A ground-state bootstrap for the chain of Heisenberg dimers with Ising links in a field

Each cell n ∈ ℤ has two spins ½, with Pauli matrices (Xₙ, Yₙ, Zₙ) and (X′ₙ, Y′ₙ, Z′ₙ), and

H = Σₙ [XₙX′ₙ + YₙY′ₙ + ZₙZ′ₙ + 0.75 X′ₙXₙ₊₁ − Zₙ − Z′ₙ].

Without a trial state, bound ⟨ZₙZ′ₙ⟩ and the energy per cell, e, in every translation-invariant ground state.

Bounds are rounded outwards (lower ones down, upper ones up). Widths and percentages come from the printed bounds.

A ground state is stationary and no local operator A can lower its energy, so ⟨[H, A]⟩ = 0 and ⟨A†[H, A]⟩ ≥ 0. For example,

[H, Xₙ] = 2i(−Yₙ + YₙZ′ₙ − ZₙY′ₙ),
[H, Zₙ] = 2i(−0.75X′ₙ₋₁Yₙ + XₙY′ₙ − YₙX′ₙ),
[H, X′ₙ] = 2i(−Y′ₙ − YₙZ′ₙ + ZₙY′ₙ),
[H, Z′ₙ] = 2i(−XₙY′ₙ + YₙX′ₙ − 0.75Y′ₙXₙ₊₁).

A semidefinite program over locally translation-invariant density matrices on four spins (ordered 1, 1′, 2, …) gives only ⟨ZₙZ′ₙ⟩ ≤ 1. Each line adds one equation, or the real part of one inequality, rescaled and with its strings translated to the origin. It was picked for its gain and brevity, from up to 12 violated ones tried at that step. Its value at the previous optimum and the program's new bound follow.
- A = 2X₁ + 2iY₁ − X₁Z′₁: ⟨52Z₁ + 48Z′₁ − 20X₁X′₁ − 52Z₁Z′₁ − 15X′₁X₂⟩ ≥ 48 (was −52.00), and still ⟨ZₙZ′ₙ⟩ ≤ 1.
- A = 2X₁ + X₁Z′₁ + iZ₁Y′₁: ⟨8X₁X′₁ − 24Y₁Y′₁ − 8Z₁Z′₁ − 9X′₁X₂ + 3X′₁Z₂X′₂⟩ ≥ 16 (was −14.18), and now ⟨ZₙZ′ₙ⟩ ≤ 0.386.
- A = 2Y₁ − iX′₁ − 2iZ₁X′₁: ⟨4Z₁ − 2Z′₁ − 20X₁X′₁ + 10Y₁Y′₁ − 10Z₁Z′₁ − 12X′₁X₂ − 12X′₁X′₂ − 3X′₁Z₂X′₂⟩ ≥ 16 (was −6.56), and now ⟨ZₙZ′ₙ⟩ ≤ −0.304.
- A = 2X₁X′₁ + iX₁Y′₁ + iY₁X′₁: ⟨16Z₁ + 16Z′₁ − 16Z₁Z′₁ − 3X′₁X₂⟩ ≥ 16 (was 9.87), and now ⟨ZₙZ′ₙ⟩ ≤ −0.360.

Starting afresh from e ≤ 3.095:
- A = 2X′₁Y₂ + iY′₁Y₂: ⟨9Z₁ + 5Z′₁ − 6X₁X′₁ − 4Y₁Y′₁ − 10Z₁Z′₁ − 3X′₁X₂ − 4Z′₁Z₂ + 4Z′₁X₂X′₂ + 4Z′₁Z₂Z′₂⟩ ≥ 4 (was −31.76), and now e ≤ 1.061.
- A = 2Z′₁ + X₁X′₁ + 2iX₁Y′₁: ⟨6Z₁ + 14Z′₁ − 20X₁X′₁ − 12Y₁Y′₁ + 8Z₁Z′₁ − 12X′₁X₂ − 12X₁X₂ + 3X₁Z′₁X₂⟩ ≥ 24 (was −39.61), and now e ≤ −0.423.
- A = X₁ − iY₁Z′₁ − Z₁X′₁: ⟨4Z′₁ + 4X₁X′₁ − 8Y₁Y′₁ − 12Z₁Z′₁ − 9X′₁X₂ + 3X₁Z′₁X₂ − 3X′₁Z₂X′₂⟩ ≥ 8 (was −10.13), and now e ≤ −1.115.
The short conditions tried left ⟨ZₙZ′ₙ⟩ ≥ −1 almost or wholly unchanged.

The state may be averaged over complex conjugation and over the Pauli strings that commute with H, which settles many equations. With the remaining ones that fit the window (for single strings A within it), and the inequalities of all A on k adjacent spins, the bounds are as follows. Widths are those of e, relative to the estimate |e| ≈ 3.08342 from the trial state below.

spins | k | equations | ⟨ZₙZ′ₙ⟩ | e | width / |e| | time
3 | 1 | 1 | −1 to 1 | −3.177 to −0.999 | 71% | 0.07 s
4 | 2 | 12 | −1 to −0.855 | −3.156 to −2.999 | 5.1% | 0.1 s
5 | 3 | 32 | −0.967 to −0.913 | −3.1008 to −3.063 | 1.2% | 1 s
6 | 3 | 240 | −0.967 to −0.914 | −3.1008 to −3.064 | 1.2% | 16 s

A matrix-product state of bond dimension 16 has ⟨ZₙZ′ₙ⟩ = −0.9399 and proves e ≤ −3.08342. On five spins:

conditions | ⟨ZₙZ′ₙ⟩
equations only | −0.967 to 0.957
equations, k = 1 | −0.967 to 0.592
equations, k = 2 | −0.967 to −0.908
equations, k = 3 | −0.967 to −0.913
e ≤ −3.08342 only | −0.974 to −0.827
equations, k = 3, e ≤ −3.08342 | −0.946 to −0.913

The interval from commutators, of width 0.054, is 2.7 times narrower than the one from the trial energy, of width 0.147. On five spins positivity alone gives e ≥ −3.1015, and commutators raise that to −3.1008, closing about 4% of its gap to −3.08342. Without a trial state, the best bounds are −0.967 ≤ ⟨ZₙZ′ₙ⟩ ≤ −0.914 and −3.1008 ≤ e ≤ −3.064. They come from the first table's row for six spins. The programs' certificates are not printed.